Bottom of the lowest band, from local energies, in a body-centred orthorhombic lattice with space group Immm

A particle in the infinite continuum has H = −∇² + V, where

V = −4 C₁ − 6 C₂
C₁ = cos x cos y
C₂ = cos x cos z

The coordinates are the phases bᵢ·r of the conventional cell's reciprocal basis, so ∇² = ∂x² + 1.5∂y² + 2∂z², with energies in units of ħ²b₁²/2m. Reciprocal vectors G = (h, j, l) have integer entries with h + j + l even, and |G|² = h² + 1.5j² + 2l². Bound the least energy E₀, which is measured from V's mean.

Bounds are rounded outwards (lower ones down, upper ones up). Percentages come from the printed numbers.

Term by term, V ≥ v = −(4×1 + 6×1) = −10. To improve on E₀ ≥ −10, write H = (∇ + ∇S)†·(∇ + ∇S) + ε, with S real and periodic. Here ε = V + ∇²S − |∇S|² is the local energy of exp(−S). The first term is nonnegative and annihilates exp(−S), so min ε ≤ E₀ ≤ max ε (Barta).

Build S from C₁ and C₂. Each symmetrized wave C below has −∇²C = tC, so its coefficient in ∇Cᵢ·∇Cⱼ is that in CᵢCⱼ times (tᵢ + tⱼ − t)/2.

wave | t | size at most
C₁ | 2.5 | 1
C₂ | 3 | 1
C₃ = cos y cos z | 3.5 | 1
C₄ = cos 2x | 4 | 1
C₅ = cos 2y | 6 | 1
C₆ = cos 2x cos y cos z | 7.5 | 1
C₇ = cos 2z | 8 | 1
C₈ = cos 2x cos 2y | 10 | 1
C₉ = cos 2x cos 2z | 12 | 1

C₁² = 1/4 + (1/4) C₄ + (1/4) C₅ + (1/4) C₈, so |∇C₁|² = 5/8 + (1/8) C₄ − (1/8) C₅ − (5/8) C₈
C₁C₂ = (1/2) C₃ + (1/2) C₆, so ∇C₁·∇C₂ = (1/2) C₃ − (1/2) C₆
C₂² = 1/4 + (1/4) C₄ + (1/4) C₇ + (1/4) C₉, so |∇C₂|² = 3/4 + (1/4) C₄ − (1/4) C₇ − (3/4) C₉

For S = s₁C₁ + s₂C₂, ε has mean −0.625 s₁² − 0.75 s₂², and its terms include C₁ times −4 − 2.5 s₁ and C₂ times −6 − 3 s₂.

The coefficients −1.6 and −2 would make ∇²S cancel V. Tuned for a term-by-term estimate, S = −0.5 C₁ − 0.5 C₂ gives
ε = −0.34375 − 2.75 C₁ − 4.5 C₂ − 0.25 C₃ − 0.09375 C₄ + 0.03125 C₅ + 0.25 C₆ + 0.0625 C₇ + 0.15625 C₈ + 0.1875 C₉.
The waves add up to at most 8.282 in size, so E₀ ≥ −8.63.

Tuned for the true minimum, S = −0.8 C₁ − C₂ gives
ε = −1.15 − 2 C₁ − 3 C₂ − 0.8 C₃ − 0.33 C₄ + 0.08 C₅ + 0.8 C₆ + 0.25 C₇ + 0.4 C₈ + 0.75 C₉.
At (0, 0, 0), ε ≈ −5.00, and subdivision proves −5.17 ≤ ε ≤ 5.1 everywhere.

Since min ε is concave in S, it can be maximized numerically, and then proved by subdivision. The listed waves join S in order of their terms' sizes in the last ε above. The shortfall is measured from the upper end of −4.1668 ≤ E₀ ≤ −4.1667, which Ritz's method and a Schur complement give in 781 fully symmetric functions (the ground state is positive, so it has that symmetry).

waves in S | rounded coefficients of C₁, C₂ | E₀ ≥ | relative shortfall | time
C₁ and C₂ | −0.80, −1.1 | −5.14 | 23% | 65 ms
+ C₃, C₆ | −1.1, −1.1 | −4.97 | 19% | 0.3 s
+ C₄, C₈, C₉ | −1.2, −1.3 | −4.47 | 7.3% | 0.95 s
+ C₅, C₇ | −1.2, −1.3 | −4.43 | 6.3% | 2.1 s
+ 9 more from the previous row's ε | −1.3, −1.5 | −4.28 | 2.7% | 0.5 s
+ 18 more from the previous row's ε | −1.4, −1.6 | −4.217 | 1.2% | 0.9 s

Second-order perturbation theory gives −4²×(1/4)/2.5 − 6²×(1/4)/3 ≈ −4.600, which is provably too low, by about 10% of |E₀|.

Scale V by λ, and compare the first row's bound and relative shortfall with those of the Schur complement on the 3 functions of least t, which lowers λV among the rest to a floor proved afresh for each λ. Barta's bounds use the unrounded coefficients.

λ | E₀ at most | floor of λV | rounded coefficients in S | Barta | Schur
0.25 | −0.296 | −2.5 | −0.31, −0.42 | −0.634 (114%) | −0.357 (21%)
1 | −4.1667 | −10 | −0.80, −1.1 | −5.14 (23%) | −8.65 (108%)
4 | −27.7 | −40 | −1.8, −2.3 | −29.0 (4.7%) | −46.0 (66%)
16 | −134.8 | −160 | −3.8, −4.8 | −136.6 (1.3%) | −197 (46%)

Barta's bound is the higher only at λ = 1, 4 and 16.